Two electrons in a double well, in one dimension

Two electrons (ħ = m = 1) move in the continuum on the whole line, in the potential v(x) = −2 exp(−(x + 1)²) − 2.5 exp(−(x − 1)²). They have the softened Coulomb repulsion w(r) = 0.5/√(r² + 0.0625). E is the lowest singlet, and E′ the lowest triplet.

Bounds, including those on v, orbital energies and Onsager's cost, are rounded outwards (lower ones down, upper ones up). Gaps come from the printed numbers.

Cutting the line at ±7 with Neumann conditions can only lower E, and v ≥ −0.001 outside. With one or two electrons out there, their repulsion dropped and the rest bounded as below, the energy is at least −1.818 − 0.001 = −1.819 or −2 × 0.001 = −0.002. So a lower bound for |x| < 7 holds on the whole line, up to −1.819.

Inside the cuts, orbitals 1 to 5 have energies of at least −1.818, −1.175, −0.251, 0.028, 0.065. Dropping w gives E ≥ −2 × 1.818 = −3.636.

Onsager: w is positive definite, so the two electrons with countercharges 0.5 and 0.7 at −1 and 1 have energy ≥ 0, self-terms included. In place of their repulsion, v gains 0.5w(|x + 1|) + 0.7w(|x − 1|), at a cost of ½(2 + 0.5² + 0.7²)w(0) + 0.35w(2) ≤ 2.827. The new levels inside the cuts give E ≥ −2 × 0.957 − 2.827 = −4.741, worse than dropping w.

A preliminary trial state gives E ≤ −2.97. Bazley's inequality w ≥ P[P(w + c)⁻¹P]⁻¹P − c holds for any projection P and shift c > 0. If P keeps the orbital products with energy under the cutoff −2.97 + c, all others stay at or above −2.97, and a finite matrix gives the bound. For the orbitals (1,1) alone, ⟨w⟩ ≈ 0.795 would become 1/0.8974 − 0.5 ≈ 0.614 at c = 0.5. The cutoff −2.47 keeps (1,1) and (1,2), where 1/(w + 0.5) ≈ [[0.897, −0.108], [−0.108, 0.918]]. From unrounded entries and orbital energies, H becomes [[−3.0047, 0.1326], [0.1326, −2.3863]], which gives −3.032. The best trial state's main configurations in the first eight orbitals have these uncertified weights.
orbitals | energy | in that matrix's lowest state | in the best trial state (hard-wall orbitals)
(1,1) | −2 × 1.818 = −3.636 | 0.9596 | 0.8845
(1,2) | −1.818 − 1.175 = −2.993 | 0.0404 | 0.0527
(2,2) | −2 × 1.175 = −2.350 | left out | 0.0409
(1,3) | −1.818 − 0.251 = −2.069 | left out | 0.0164
(3,3) | −2 × 0.251 = −0.502 | left out | 0.0010
(2,3) | −1.175 − 0.251 = −1.426 | left out | 0.0006
(1,5) | −1.818 + 0.065 = −1.753 | left out | 0.0005
all others | – | under 0.0005 | 0.0034

Rayleigh–Ritz with walls at ±7 gives upper bounds, and gaps are relative to w's effect, 0.660.
c | cutoff | Neumann states | lower | upper | gap | time
0.5 | −2.47 | 2 | −3.04 | −2.87 | 26% | 30 ms
1.5 | −1.47 | 7 | −2.993 | −2.959 | 5.2% | 30 ms
3 | 0.03 | 22 | −2.983 | −2.969 | 2.1% | 30 ms
5 | 2.03 | 59 | −2.9784 | −2.9723 | 0.92% | 40 ms
10 | 7.03 | 143 | −2.9764 | −2.9746 | 0.27% | 40 ms
30 | 27.03 | 469 | −2.97571 | −2.97556 | 0.023% | 0.19 s
At the fixed cutoff 7.03, c = 0.5 gives −2.98717, c = 5 gives −2.97773, c = 10 gives −2.97635 and c = 11 gives only the omitted states' 7.03 − 11 = −3.97. Altogether −2.97571 ≤ E ≤ −2.97556.

The same method encloses the other state.
state | bound without w (inside the cuts) | main orbitals and weight | lower | upper | minus E
lowest triplet | −2.993 | (1,2), 99% | −2.693910 | −2.693896 | [0.281650, 0.281814]

Other repulsions give:
w | E | E′ − E
0.05/√(r² + 0.0625) | [−3.55676, −3.55674] | [0.59596, 0.59599]
0.125/√(r² + 0.0625) | [−3.44459, −3.44455] | [0.52955, 0.52960]
0.25/√(r² + 0.0625) | [−3.27144, −3.27137] | [0.43148, 0.43156]
0.75/√(r² + 0.0625) | [−2.73729, −2.73712] | [0.18398, 0.18418]